From DQ towards DQG, one inequality at a time: ZnF⁻, (8e, 7o)

The bond length is set to 1.86 Å. H is the Coulomb Hamiltonian of 8 electrons in the 7 natural orbitals of a ¹A₁ CASSCF/cc-pVDZ solution, with 16 inner orbitals (9 a₁, 1 a₂, 3 b₁, 3 b₂) kept full. This finite model is defined by its integrals in double precision, and its lower bounds say nothing about the continuum.

Orbitals (C2v labels; outer means beyond the valence shells):
1 (a₁): F 2sσ
2 (b₁), 3 (b₂): F 2pπ
4 (a₁): F 2pσ
5 (a₁): partly outer F pσ
6 (b₁), 7 (b₂): outer F pπ

The determinant Φ with occupations |2222000⟩ lies at −1877.3156 hartree. E is H's lowest singlet eigenvalue, in millihartree (mEh) from there, and −E will be called the correlation energy. Starting from the DQ lower bound, how much does each short violated inequality of type G buy?

Energy bounds are rounded outwards (lower ones down, upper ones up). The gaps and percentages that follow come from the printed numbers.

⟨H⟩ is linear in the one- and two-electron density matrices (the moments), so its minimum under conditions that every state obeys is a lower bound, here certified in interval arithmetic. The minimizing moments are called the optimum. With annihilators a, occupations n = a†a and their total N, ⟨B†B⟩ ≥ 0 for any linear combination B of monomials aa (D), a†a† (Q) or a†a (G). The moments are spin-invariant, and obey the sum rules ⟨X(N − 8)⟩ = ⟨XS_z⟩ = 0 for X = 1 or a†a.

Full CI (142 ¹A₁ functions) gives a state Ψ with the leading weights |2222000⟩ 0.972, |2121110⟩ 0.0057, |2211101⟩ 0.0057, |2112011⟩ 0.0054, |2220200⟩ 0.0040, |2022020⟩ 0.0031 and occupations 1.999, 1.982, 1.982, 1.980, 0.021, 0.018, 0.018. Ψ proves E ≤ −98.251 and is numerically exact, so a lower bound's gap to that is its own slack. DQ gives E ≥ −587.6, a gap of 498% of the correlation energy, and DQG gives E ≥ −100.117 (1.9%, in 0.08 s). Each step below finds a few monomials that expose a violation in the last optimum, imposes the condition on all their combinations (a small block of its matrix), and minimizes again. Progress is given as a share of the way from DQ to DQG. Moments are uncertified, and those of the DQ optimum include the occupations 2.000, 1.867, 1.867, 1.867, 0.133, 0.133, 0.133.

Step 1. The optimum violates G on orbitals 2 [F 2pπ], 4 [F 2pσ], 5 [partly outer F pσ] and 6 [outer F pπ]. Take B₁ = a†₅↓a₄↓, B₂ = a†₆↑a₂↑ and B₃ = a†₄↑a₅↑.
rounded mean of | Ψ | DQ
B₁†B₁ = n₄↓(1−n₅↓) = n₄↓ − n₄↓n₅↓ | 0.989 | 0.933
B₂†B₂ = n₂↑(1−n₆↑) = n₂↑ − n₂↑n₆↑ | 0.991 | 0.933
B₃†B₃ = (1−n₄↑)n₅↑ = n₅↑ − n₄↑n₅↑ | 0.010 | 0.066
B₁†B₂ = a†₄↓a₅↓a†₆↑a₂↑ = −a†₄↓a†₆↑a₅↓a₂↑ | 0.006 | 0.001
B₁†B₃ = a†₄↓a₅↓a†₄↑a₅↑ = a†₄↑a†₄↓a₅↓a₅↑ | −0.064 | −0.249
B₂†B₃ = a†₂↑a₆↑a†₄↑a₅↑ = −a†₂↑a†₄↑a₆↑a₅↑ | −0.032 | −0.248
For B = B₁ + B₂ + 3B₃, the last column gives ⟨B†B⟩ = 0.933 + 0.933 + 9×0.066 + 2×0.001 − 6×0.249 − 6×0.248 = −0.520, against 1.506 in Ψ. Then E ≥ −553.9, up by 33.7, and 6.9% of the way.

Step 2. The optimum violates G on orbitals 2, 3 [F 2pπ], 4 [F 2pσ], 5 [partly outer F pσ] and 6, 7 [outer F pπ]. Take B₁ = a†₇↓a₃↓, B₂ = a†₆↓a₂↓ and B₃ = a†₄↑a₅↑.
rounded mean of | Ψ | after step 1
B₁†B₁ = n₃↓(1−n₇↓) = n₃↓ − n₃↓n₇↓ | 0.991 | 0.935
B₂†B₂ = n₂↓(1−n₆↓) = n₂↓ − n₂↓n₆↓ | 0.991 | 0.935
B₃†B₃ = (1−n₄↑)n₅↑ = n₅↑ − n₄↑n₅↑ | 0.010 | 0.065
B₁†B₂ = a†₃↓a₇↓a†₆↓a₂↓ = −a†₃↓a†₆↓a₇↓a₂↓ | −0.007 | −0.001
B₁†B₃ = a†₃↓a₇↓a†₄↑a₅↑ = −a†₃↓a†₄↑a₇↓a₅↑ | 0.043 | 0.290
B₂†B₃ = a†₂↓a₆↓a†₄↑a₅↑ = −a†₂↓a†₄↑a₆↓a₅↑ | −0.043 | −0.274
For B = B₁ − B₂ − 3B₃, the last column gives ⟨B†B⟩ = 0.935 + 0.935 + 9×0.065 + 2×0.001 − 6×0.290 − 6×0.274 = −0.927, against 1.570 in Ψ. Then E ≥ −498.7, up by 55.2, and 18% of the way.

Step 3. The optimum violates G on orbitals 2, 3 [F 2pπ], 4 [F 2pσ], 5 [partly outer F pσ] and 6, 7 [outer F pπ]. Take B₁ = a†₇↓a₃↓, B₂ = a†₄↓a₅↓ and B₃ = a†₂↑a₆↑.
rounded mean of | Ψ | after step 2
B₁†B₁ = n₃↓(1−n₇↓) = n₃↓ − n₃↓n₇↓ | 0.991 | 0.937
B₂†B₂ = (1−n₄↓)n₅↓ = n₅↓ − n₄↓n₅↓ | 0.010 | 0.075
B₃†B₃ = (1−n₂↑)n₆↑ = n₆↑ − n₂↑n₆↑ | 0.009 | 0.062
B₁†B₂ = a†₃↓a₇↓a†₄↓a₅↓ = −a†₃↓a†₄↓a₇↓a₅↓ | 0.032 | 0.237
B₁†B₃ = a†₃↓a₇↓a†₂↑a₆↑ = a†₂↑a†₃↓a₇↓a₆↑ | 0.041 | 0.226
B₂†B₃ = a†₅↓a₄↓a†₂↑a₆↑ = −a†₂↑a†₅↓a₆↑a₄↓ | 0.006 | −0.043
For B = B₁ − 2B₂ − 2B₃, the last column gives ⟨B†B⟩ = 0.937 + 4×0.075 + 4×0.062 − 4×0.237 − 4×0.226 − 8×0.043 = −0.711, against 0.823 in Ψ. Then E ≥ −471.7, up by 27.0, and 24% of the way.

Step 4. The optimum violates G on orbitals 2, 3 [F 2pπ], 4 [F 2pσ], 5 [partly outer F pσ] and 6, 7 [outer F pπ]. Take B₁ = a†₆↑a₂↑, B₂ = a†₄↓a₅↓ and B₃ = a†₃↑a₇↑.
rounded mean of | Ψ | after step 3
B₁†B₁ = n₂↑(1−n₆↑) = n₂↑ − n₂↑n₆↑ | 0.991 | 0.947
B₂†B₂ = (1−n₄↓)n₅↓ = n₅↓ − n₄↓n₅↓ | 0.010 | 0.084
B₃†B₃ = (1−n₃↑)n₇↑ = n₇↑ − n₃↑n₇↑ | 0.009 | 0.053
B₁†B₂ = a†₂↑a₆↑a†₄↓a₅↓ = −a†₂↑a†₄↓a₆↑a₅↓ | −0.043 | −0.213
B₁†B₃ = a†₂↑a₆↑a†₃↑a₇↑ = a†₂↑a†₃↑a₇↑a₆↑ | 0.032 | 0.223
B₂†B₃ = a†₅↓a₄↓a†₃↑a₇↑ = −a†₃↑a†₅↓a₇↑a₄↓ | −0.006 | 0.062
For B = B₁ + 2B₂ − 2B₃, the last column gives ⟨B†B⟩ = 0.947 + 4×0.084 + 4×0.053 − 4×0.213 − 4×0.223 − 8×0.062 = −0.745, against 0.815 in Ψ. Then E ≥ −441.0, up by 30.7, and 30% of the way.

Step 5. The optimum violates G on orbitals 3 [F 2pπ], 4 [F 2pσ], 5 [partly outer F pσ] and 7 [outer F pπ]. Take B₁ = a†₇↓a₃↓, B₂ = a†₅↓a₄↓ and B₃ = a†₃↑a₇↑.
rounded mean of | Ψ | after step 4
B₁†B₁ = n₃↓(1−n₇↓) = n₃↓ − n₃↓n₇↓ | 0.991 | 0.954
B₂†B₂ = n₄↓(1−n₅↓) = n₄↓ − n₄↓n₅↓ | 0.989 | 0.925
B₃†B₃ = (1−n₃↑)n₇↑ = n₇↑ − n₃↑n₇↑ | 0.009 | 0.046
B₁†B₂ = a†₃↓a₇↓a†₅↓a₄↓ = −a†₃↓a†₅↓a₇↓a₄↓ | −0.008 | 0.001
B₁†B₃ = a†₃↓a₇↓a†₃↑a₇↑ = a†₃↑a†₃↓a₇↓a₇↑ | −0.057 | −0.232
B₂†B₃ = a†₄↓a₅↓a†₃↑a₇↑ = −a†₃↑a†₄↓a₇↑a₅↓ | 0.043 | 0.210
For B = B₁ − B₂ + 3B₃, the last column gives ⟨B†B⟩ = 0.954 + 0.925 + 9×0.046 − 2×0.001 − 6×0.232 − 6×0.210 = −0.361, against 1.477 in Ψ. Then E ≥ −402.1, up by 38.9, and 38% of the way.

Step 6. The optimum violates G on orbitals 2 [F 2pπ], 4 [F 2pσ], 5 [partly outer F pσ] and 6 [outer F pπ]. Take B₁ = a†₆↓a₂↓, B₂ = a†₅↑a₄↑ and B₃ = a†₂↑a₆↑.
rounded mean of | Ψ | after step 5
B₁†B₁ = n₂↓(1−n₆↓) = n₂↓ − n₂↓n₆↓ | 0.991 | 0.957
B₂†B₂ = n₄↑(1−n₅↑) = n₄↑ − n₄↑n₅↑ | 0.989 | 0.936
B₃†B₃ = (1−n₂↑)n₆↑ = n₆↑ − n₂↑n₆↑ | 0.009 | 0.043
B₁†B₂ = a†₂↓a₆↓a†₅↑a₄↑ = −a†₂↓a†₅↑a₆↓a₄↑ | 0.006 | 0.006
B₁†B₃ = a†₂↓a₆↓a†₂↑a₆↑ = a†₂↑a†₂↓a₆↓a₆↑ | −0.057 | −0.234
B₂†B₃ = a†₄↑a₅↑a†₂↑a₆↑ = −a†₂↑a†₄↑a₆↑a₅↑ | −0.032 | −0.195
For B = B₁ + B₂ + 4B₃, the last column gives ⟨B†B⟩ = 0.957 + 0.936 + 16×0.043 + 2×0.006 − 8×0.234 − 8×0.195 = −0.839, against 1.424 in Ψ. Then E ≥ −386.1, up by 16.0, and 41% of the way.

Step 7. The optimum violates G on orbitals 2, 3 [F 2pπ], 4 [F 2pσ], 5 [partly outer F pσ] and 6, 7 [outer F pπ]. Take B₁ = a†₅↓a₄↓, B₂ = a†₃↓a₇↓ and B₃ = a†₂↑a₆↑.
rounded mean of | Ψ | after step 6
B₁†B₁ = n₄↓(1−n₅↓) = n₄↓ − n₄↓n₅↓ | 0.989 | 0.939
B₂†B₂ = (1−n₃↓)n₇↓ = n₇↓ − n₃↓n₇↓ | 0.009 | 0.045
B₃†B₃ = (1−n₂↑)n₆↑ = n₆↑ − n₂↑n₆↑ | 0.009 | 0.043
B₁†B₂ = a†₄↓a₅↓a†₃↓a₇↓ = −a†₃↓a†₄↓a₇↓a₅↓ | 0.032 | 0.191
B₁†B₃ = a†₄↓a₅↓a†₂↑a₆↑ = −a†₂↑a†₄↓a₆↑a₅↓ | −0.043 | −0.174
B₂†B₃ = a†₇↓a₃↓a†₂↑a₆↑ = −a†₂↑a†₇↓a₆↑a₃↓ | −0.006 | 0.031
For B = B₁ − 2B₂ + 2B₃, the last column gives ⟨B†B⟩ = 0.939 + 4×0.045 + 4×0.043 − 4×0.191 − 4×0.174 − 8×0.031 = −0.417, against 0.809 in Ψ. Then E ≥ −369.0, up by 17.1, and 45% of the way.

Step 8. The optimum violates G on orbitals 2, 3 [F 2pπ], 4 [F 2pσ], 5 [partly outer F pσ] and 6, 7 [outer F pπ]. Take B₁ = a†₆↓a₂↓, B₂ = a†₄↑a₅↑ and B₃ = a†₃↑a₇↑.
rounded mean of | Ψ | after step 7
B₁†B₁ = n₂↓(1−n₆↓) = n₂↓ − n₂↓n₆↓ | 0.991 | 0.951
B₂†B₂ = (1−n₄↑)n₅↑ = n₅↑ − n₄↑n₅↑ | 0.010 | 0.046
B₃†B₃ = (1−n₃↑)n₇↑ = n₇↑ − n₃↑n₇↑ | 0.009 | 0.045
B₁†B₂ = a†₂↓a₆↓a†₄↑a₅↑ = −a†₂↓a†₄↑a₆↓a₅↑ | −0.043 | −0.136
B₁†B₃ = a†₂↓a₆↓a†₃↑a₇↑ = a†₂↓a†₃↑a₇↑a₆↓ | 0.041 | 0.203
B₂†B₃ = a†₅↑a₄↑a†₃↑a₇↑ = −a†₃↑a†₅↑a₇↑a₄↑ | −0.008 | 0.018
For B = B₁ + 2B₂ − 2B₃, the last column gives ⟨B†B⟩ = 0.951 + 4×0.046 + 4×0.045 − 4×0.136 − 4×0.203 − 8×0.018 = −0.185, against 0.795 in Ψ. Then E ≥ −365.6, up by 3.4, and 46% of the way.

Step 9. The optimum violates G on orbitals 2, 3 [F 2pπ] and 6, 7 [outer F pπ]. Take B₁ = a†₇↑a₃↑, B₂ = a†₇↓a₃↓ and B₃ = a†₂↑a₆↑.
rounded mean of | Ψ | after step 8
B₁†B₁ = n₃↑(1−n₇↑) = n₃↑ − n₃↑n₇↑ | 0.991 | 0.954
B₂†B₂ = n₃↓(1−n₇↓) = n₃↓ − n₃↓n₇↓ | 0.991 | 0.954
B₃†B₃ = (1−n₂↑)n₆↑ = n₆↑ − n₂↑n₆↑ | 0.009 | 0.045
B₁†B₂ = a†₃↑a₇↑a†₇↓a₃↓ = −a†₃↑a†₇↓a₇↑a₃↓ | 0.005 | 0.005
B₁†B₃ = a†₃↑a₇↑a†₂↑a₆↑ = a†₂↑a†₃↑a₇↑a₆↑ | 0.032 | 0.193
B₂†B₃ = a†₃↓a₇↓a†₂↑a₆↑ = a†₂↑a†₃↓a₇↓a₆↑ | 0.041 | 0.190
For B = B₁ + B₂ − 4B₃, the last column gives ⟨B†B⟩ = 0.954 + 0.954 + 16×0.045 + 2×0.005 − 8×0.193 − 8×0.190 = −0.426, against 1.552 in Ψ. Then E ≥ −356.0, up by 9.6, and 48% of the way.

Step 10. The optimum violates G on orbitals 2, 3 [F 2pπ] and 6, 7 [outer F pπ]. Take B₁ = a†₆↓a₂↓, B₂ = a†₂↑a₆↑ and B₃ = a†₃↑a₇↑.
rounded mean of | Ψ | after step 9
B₁†B₁ = n₂↓(1−n₆↓) = n₂↓ − n₂↓n₆↓ | 0.991 | 0.948
B₂†B₂ = (1−n₂↑)n₆↑ = n₆↑ − n₂↑n₆↑ | 0.009 | 0.052
B₃†B₃ = (1−n₃↑)n₇↑ = n₇↑ − n₃↑n₇↑ | 0.009 | 0.041
B₁†B₂ = a†₂↓a₆↓a†₂↑a₆↑ = a†₂↑a†₂↓a₆↓a₆↑ | −0.057 | −0.177
B₁†B₃ = a†₂↓a₆↓a†₃↑a₇↑ = a†₂↓a†₃↑a₇↑a₆↓ | 0.041 | 0.173
B₂†B₃ = a†₆↑a₂↑a†₃↑a₇↑ = −a†₃↑a†₆↑a₇↑a₂↑ | −0.007 | 0.020
For B = B₁ + 2B₂ − 2B₃, the last column gives ⟨B†B⟩ = 0.948 + 4×0.052 + 4×0.041 − 4×0.177 − 4×0.173 − 8×0.020 = −0.240, against 0.727 in Ψ. Then E ≥ −349.3, up by 6.7, and 49% of the way.

Some later steps, taken in the same way:
step | type | the block's lowest eigenvalue | E ≥ | of the way | gap over −E
15 | G | −0.0072 | −341.8 | 50% | 248%
20 | G | −0.0098 | −340.7 | 51% | 247%
30 | G | −0.0029 | −339.1 | 51% | 245%
40 | G | −0.0013 | −338.7 | 51% | 245%

At step 10, withdrawing the block of step 1, 2, 3, 4, 5, 6, 7, 8, 9 or 10 would cost 30.1, 6.0, 33.1, 25.3, 37.3, 9.6, 30.7, 3.4, 12.9 or 6.7 mEh. After step 40, the whole matrix still has an eigenvalue of −0.39 in G.